Bottom of the lowest band, from local energies, in a hexagonal lattice with plane group p31m

A particle in the infinite continuum has H = −∇² + V, where

V = −0.3 C₁ − 0.2 C₂ + 0.1 C₃
C₁ = cos x + cos y + cos(x − y)
C₂ = cos 2x + cos 2y + cos(2x − 2y)
C₃ = sin(3x − 2y) + sin(3x − y) − sin(2x − 3y) − sin(2x + y) − sin(x − 3y) − sin(x + 2y)

The coordinates are the phases bᵢ·r of the cell's reciprocal basis, so ∇² = ∂x² + ∂x∂y + ∂y², with energies in units of ħ²b₁²/2m. Reciprocal vectors G = (h, j) have integer entries, and |G|² = h² + hj + j². Bound the least energy E₀, which is measured from V's mean.

Bounds are rounded outwards (lower ones down, upper ones up). Percentages come from the printed numbers.

Term by term V ≥ −(0.3×3 + 0.2×3 + 0.1×6) = −2.1, and subdividing the cell proves V ≥ v = −1.51. To improve on E₀ ≥ −1.51, write H = (∇ + ∇S)†·(∇ + ∇S) + ε, with S real and periodic. Here ε = V + ∇²S − |∇S|² is the local energy of exp(−S). The first term is nonnegative and annihilates exp(−S), so min ε ≤ E₀ ≤ max ε (Barta).

Build S from C₁, C₂ and C₃. Each symmetrized wave C below has −∇²C = tC, so its coefficient in ∇Cᵢ·∇Cⱼ is that in CᵢCⱼ times (tᵢ + tⱼ − t)/2.

wave | t | size at most
C₁ | 1 | 3
C₂ | 4 | 3
C₃ | 7 | 6
C₄ = cos(2x − y) + cos(x − 2y) + cos(x + y) | 3 | 3
C₅ = sin(2x − y) − sin(x − 2y) − sin(x + y) | 3 | 3
C₆ = cos(3x − 2y) + cos(3x − y) + cos(2x − 3y) + cos(2x + y) + cos(x − 3y) + cos(x + 2y) | 7 | 6
C₇ = cos 3x + cos 3y + cos(3x − 3y) | 9 | 3
C₈ = cos(4x − 2y) + cos(2x − 4y) + cos(2x + 2y) | 12 | 3
C₉ = sin(4x − 2y) − sin(2x − 4y) − sin(2x + 2y) | 12 | 3
C₁₀ = sin(4x − 3y) + sin(4x − y) − sin(3x − 4y) − sin(3x + y) − sin(x − 4y) − sin(x + 3y) | 13 | 6
C₁₁ = cos 4x + cos 4y + cos(4x − 4y) | 16 | 3
C₁₂ = sin(5x − 3y) + sin(5x − 2y) − sin(3x − 5y) − sin(3x + 2y) − sin(2x − 5y) − sin(2x + 3y) | 19 | 6
C₁₃ = cos(5x − 4y) + cos(5x − y) + cos(4x − 5y) + cos(4x + y) + cos(x − 5y) + cos(x + 4y) | 21 | 6
C₁₄ = sin(5x − 4y) + sin(5x − y) − sin(4x − 5y) − sin(4x + y) − sin(x − 5y) − sin(x + 4y) | 21 | 6
C₁₅ = cos 5x + cos 5y + cos(5x − 5y) | 25 | 3
C₁₆ = cos(6x − 3y) + cos(3x − 6y) + cos(3x + 3y) | 27 | 3
C₁₇ = cos(6x − 4y) + cos(6x − 2y) + cos(4x − 6y) + cos(4x + 2y) + cos(2x − 6y) + cos(2x + 4y) | 28 | 6

C₁² = 3/2 + C₁ + C₄ + (1/2) C₂, so |∇C₁|² = 3/2 + (1/2) C₁ − (1/2) C₄ − (1/2) C₂
C₁C₂ = (1/2) C₁ + C₄ + (1/2) C₆ + (1/2) C₇, so ∇C₁·∇C₂ = C₁ + C₄ − (1/2) C₆ − C₇
C₁C₃ = C₅ + (1/2) C₃ + C₉ + (1/2) C₁₀, so ∇C₁·∇C₃ = (5/2) C₅ + (1/4) C₃ − 2 C₉ − (5/4) C₁₀
C₂² = 3/2 + C₂ + C₈ + (1/2) C₁₁, so |∇C₂|² = 6 + 2 C₂ − 2 C₈ − 2 C₁₁
C₂C₃ = −C₅ − (1/2) C₁₀ + (1/2) C₁₂ + (1/2) C₁₄, so ∇C₂·∇C₃ = −4 C₅ + (1/2) C₁₀ − 2 C₁₂ − (5/2) C₁₄
C₃² = 3 + C₁ − C₄ − C₆ − C₈ + C₁₁ + C₁₃ + C₁₅ − C₁₆ − (1/2) C₁₇, so |∇C₃|² = 21 + (13/2) C₁ − (11/2) C₄ − (7/2) C₆ − C₈ − C₁₁ − (7/2) C₁₃ − (11/2) C₁₅ + (13/2) C₁₆ + (7/2) C₁₇

For S = s₁C₁ + s₂C₂ + s₃C₃, ε has mean −1.5 s₁² − 6 s₂² − 21 s₃², and its terms include C₁ times −0.3 − s₁ − 0.5 s₁² − 2 s₁s₂ − 6.5 s₃², C₂ times −0.2 − 4 s₂ + 0.5 s₁² − 2 s₂² and C₃ times 0.1 − 7 s₃ − 0.5 s₁s₃.

The coefficients −0.3, −0.05 and 1/70 would make ∇²S cancel V. Tuned for a term-by-term estimate, S = −0.23 C₁ − 0.044 C₂ + 0.014 C₃ gives
ε = −0.095082 − 0.117964 C₁ − 0.001422 C₂ + 0.00361 C₃ + 0.007288 C₄ + 0.011172 C₅ + 0.010806 C₆ + 0.02024 C₇ + 0.004068 C₈ − 0.01288 C₉ − 0.007434 C₁₀ + 0.004068 C₁₁ − 0.002464 C₁₂ + 0.000686 C₁₃ − 0.00308 C₁₄ + 0.001078 C₁₅ − 0.001274 C₁₆ − 0.000686 C₁₇.
The waves add up to at most 0.7170 in size, so E₀ ≥ −0.813.

Tuned for the true minimum, S = −0.32 C₁ − 0.028 C₂ + 0.012 C₃ gives
ε = −0.161328 − 0.050056 C₁ − 0.038368 C₂ + 0.01792 C₃ + 0.034072 C₄ + 0.016512 C₅ + 0.009464 C₆ + 0.01792 C₇ + 0.001712 C₈ − 0.01536 C₉ − 0.009264 C₁₀ + 0.001712 C₁₁ − 0.001344 C₁₂ + 0.000504 C₁₃ − 0.00168 C₁₄ + 0.000792 C₁₅ − 0.000936 C₁₆ − 0.000504 C₁₇.
At (0, π/2), ε ≈ −0.311, and subdivision proves −0.314 ≤ ε ≤ 0.11 everywhere.

Since min ε is concave in S, it can be maximized numerically, and then proved by subdivision. The listed waves join S in order of their terms' sizes in the last ε above. The shortfall is measured from the upper end of −0.22094 ≤ E₀ ≤ −0.22093, which Ritz's method and a Schur complement give in 468 fully symmetric functions (the ground state is positive, so it has that symmetry).

waves in S | rounded coefficients of C₁, C₂, C₃ | E₀ ≥ | relative shortfall | time
C₁, C₂ and C₃ | −0.31, −0.028, 0.012 | −0.311 | 41% | 27 ms
+ C₄, C₆ | −0.35, −0.032, 0.012 | −0.278 | 26% | 50 ms
+ C₅, C₇, C₁₀ | −0.35, −0.032, 0.013 | −0.246 | 11% | 59 ms
+ C₈, C₉, C₁₁, C₁₂, C₁₄ | −0.37, −0.032, 0.014 | −0.2268 | 2.7% | 0.1 s
+ C₁₃, C₁₅, C₁₆, C₁₇ | −0.37, −0.032, 0.014 | −0.2244 | 1.6% | 0.4 s
+ 17 more from the previous row's ε | −0.37, −0.032, 0.014 | −0.2231 | 0.98% | 3.6 s

The dual of the first row minimizes the energy over densities subject only to the uncertainty relation ⟨−∇²⟩ ≥ (1/4) ⟨C₁⟩²/⟨3/2 + (1/2) C₁ − (1/2) C₄ − (1/2) C₂⟩ and those for other mixtures of C₁, C₂ and C₃. These means are uncertified:

mean of | relaxed density | ground state
C₁ | 1.4 | 1.3
C₂ | 0.50 | 0.37
C₃ | −0.58 | −0.11
−∇² | 0.28 | 0.27

Second-order perturbation theory gives −0.3²×(3/2)/1 − 0.2²×(3/2)/4 − 0.1²×3/7 ≈ −0.1543, which is provably too high, by about 30% of |E₀|.